A strict-correlation bound on the ground state of two electrons hopping on 6 sites of a square lattice

A finite lattice model has two spin-polarized electrons, at most one per site. The sites are A (0,0), B (1,0), C (0,1), D (1,1), E (1,2), F (1,3):

  A B
  C D
    E
    F

The gate-screened pair energy 120(1/r − 1/√(r² + 9)) is rounded to w = 82, 49, 27, 22, 12, 10 at squared distances r² = 1, 2, 4, 5, 9, 10. With n_i counting the particles on site i, the Hamiltonian is Ĥ = T + W, where W is the total repulsion and T hops with amplitude −t = −5 along the bonds AB, AC, BD, CD, DE, EF. E₀ is its lowest eigenvalue.

Bounds are rounded outwards (lower ones down, upper ones up). Gaps come from the printed numbers.

The pair energies are
   B  C  D  E  F
A 82 82 49 22 10
B    49 82 27 12
C       82 49 22
D          82 27
E             82

Upper bounds. Without hopping, the best configuration (list of occupied sites) is AF, with repulsion 10, so E₀ ≤ 10. A trial vector from diagonalizing 15 states gives E₀ ≤ 2.590, with ⟨n⟩ = A 0.56, B 0.34, C 0.06, D 0.03, E 0.10, F 0.90 (rounding makes them total 1.99). Gaps are relative to the 7.410 that hopping gains.

Lower bounds. For any potential u, Ĥ = (T + Σ u_i n_i) + (W − Σ u_i n_i). The first part describes free fermions, and is at least the sum of its lowest filled levels, which are rounded down here. The second is classical, and is at least its minimum over the 15 configurations.
1. Take u = 0. The filled levels sum to −10.877 − 5.631 = −16.508. The classical minimum is 10, at AF. So E₀ ≥ −6.508 (gap 123%).
2. Take the mean field of the trial occupations, Σ_{j≠i} w_ij ⟨n_j⟩, rounded and shifted: u = (25, 45, 70, 73, 81, 0). The filled levels sum to −0.309 + 23.255 = 22.946. The classical minimum is 49 − 151 = −102, at CE. So E₀ ≥ −79.054 (gap 1102%).
3. Maximize over u, which is Kohn–Sham theory with the strictly correlated functional, and round: u = (7, 9, 19, 24, 12, 0). The filled levels sum to −1.964 + 1.183 = −0.781. The classical minimum is 22 − 19 = 3, at AE (tied with AF, BF, CF and DF). So E₀ ≥ 2.219 (gap 5.0%).

Before u is rounded, mixtures of the free ground states and of the classical minima share one density, A 0.54, B 0.35, C 0.07, D 0.04, E 0.13, F 0.87 (uncertified). The determinant of the filled levels is itself a trial state, with energy at most 3.2. The gap of 0.371 has two sources: the trial vector lies 0.176 above step 3's sum of levels and 0.195 above its classical minimum. Seven of the vector's likeliest configurations are
configuration | repulsion W | Σu | W − Σu above its minimum | probability
AF | 10 | 7 | 0 | 0.502
BF | 12 | 9 | 0 | 0.313
AE | 22 | 19 | 0 | 0.062
CF | 22 | 19 | 0 | 0.058
BE | 27 | 21 | 3 | 0.030
DF | 27 | 24 | 0 | 0.029
CE | 49 | 31 | 15 | 0.0031

Changing the hopping, with u optimized anew and each gap relative to that hopping's gain:
t | E₀ ≥, with u = 0 | E₀ ≥, best u | E₀ ≤ | gap
2 | 3.3 | 8.1256 | 8.1534 | 1.5%
5 | −6.6 | 2.219 | 2.590 | 5.0%
15 | −39.6 | −26.00 | −23.20 | 8.4%
50 | −155.1 | −137.55 | −131.74 | 4.1%
200 | −650.3 | −630.63 | −623.37 | 1.1%